Is there a gap in a qutrit chain with the move 11 ↔ 20?

Each site of an infinite chain has the states |0⟩, |1⟩, |2⟩, and H = Σhᵢ, where hᵢ acts on 2 consecutive sites as 3P₁ + P₂, with orthogonal projectors on
P₁: |11⟩ − |20⟩
P₂: |01⟩
Bound Δ, the infimum of the positive spectrum over all finite defects and domain walls between zero-energy states.

All bounds are rounded outwards (lower ones down, upper ones up). The percentage width comes from the printed bounds.

The moves conserve the count N(1) + 2N(2). Up to period 3, the repeating patterns on which no term acts are 0, 2, 12, 021 and 122.

Upper bounds. H maps a finite defect in such patterns only to other shapes and positions of it, and any positive level among these is at least Δ. A search of thousands of defects for low levels gave these examples:
- …222 000… and …222 11 000… form a closed class, which stays in place. On it 2H = [[3,−3], [−3,3]]. Here there is 1 zero mode, and the next level is 3.
- …000 2 000… and …000 11 000… form a closed class, which stays in place. On it 2H = [[3,−3], [−3,5]]. Here the lowest level is (4 − √10)/2 ≤ 0.4189.
- …222 01 000…, …222 111 000… and …222 12 000… form a closed class, which stays in place. On it 2H = [[5,−3,0], [−3,6,−3], [0,−3,3]]. Here the lowest level is at most 0.232525, a root of 4x³ − 28x² + 45x − 9.

On 3 sites, h₁+h₂ splits the strings on which it acts into connected classes:
001 (and 3 more with this spectrum): 1
011 020: [[5,−3], [−3,3]]/2, characteristic polynomial 2x² − 8x + 3, eigenvalues (4 − √10)/2, (4 + √10)/2
110 200 (and 2 more with this spectrum): [[3,−3], [−3,3]]/2, eigenvalues 0, 3
111 120 201: [[6,−3,−3], [−3,3,0], [−3,0,5]]/2, characteristic polynomial 4x³ − 28x² + 45x − 9, eigenvalues 0.233, 2.05, 4.72

Lower bounds. Let εₘ be the least nonzero level of m consecutive terms with open ends. Terms more than 1 apart commute, so their products are ≥ 0, and ‖h‖ ≤ 3. Squaring the block and adding its translates, as Knabe did, then gives Δ ≥ (mεₘ − 3)/(m − 1), which no length below makes positive. More flexibly, a semidefinite program makes Σᵢⱼhᵢhⱼ/(m − |i − j|) − γΣhᵢ/m + Y⊗1 − 1⊗Y ≥ 0 on the block, where Y acts on the excited states of m − 1 terms, within each class of strings that they connect. Over all translates Y cancels and only distant products are missing, so H² ≥ γH and Δ ≥ γ.
m | largest matrix | εₘ ≥ | in the class of | unknowns in Y | γ | seconds
2 | 3 | 0.2325 | 111 | 2 | fails (≈ −1.2) | 0.02
3 | 5 | 0.2325 | 1110 | 16 | 0.232524 | 0.2
4 | 8 | 0.2325 | 02111 | – | not run | 0.04
5 | 13 | 0.2325 | 002111 | – | not run | 0.1
6 | 21 | 0.2325 | 0002111 | – | not run | 0.3
7 | 34 | 0.2325 | 00002111 | – | not run | 0.7

What mattered at m = 3. Each version of that inequality is limited by a worst block state (uncertified), whose products at distance 0, 1, … add up to about the best γ, in units of its energy. With Y = 0 it has 24, 55, 21% of its energy on successive terms (averaged over degenerate states), whereas Y forces equal shares.
version | % of its energy in the leading parts of h | products by distance | γ
Y = 0 | P₁: 50, P₂: 50 | 2.010, −2.579, ≈0 | none
no products beyond distance 1 | P₂: 81, P₁: 19 | 1.383, −1.178 | 0.204
full | P₂: 66, P₁: 34 | 1.674, −1.441, ≈0 | 0.232524

So 0.232524 ≤ Δ ≤ 0.232525, a width of under 0.001% of the upper bound.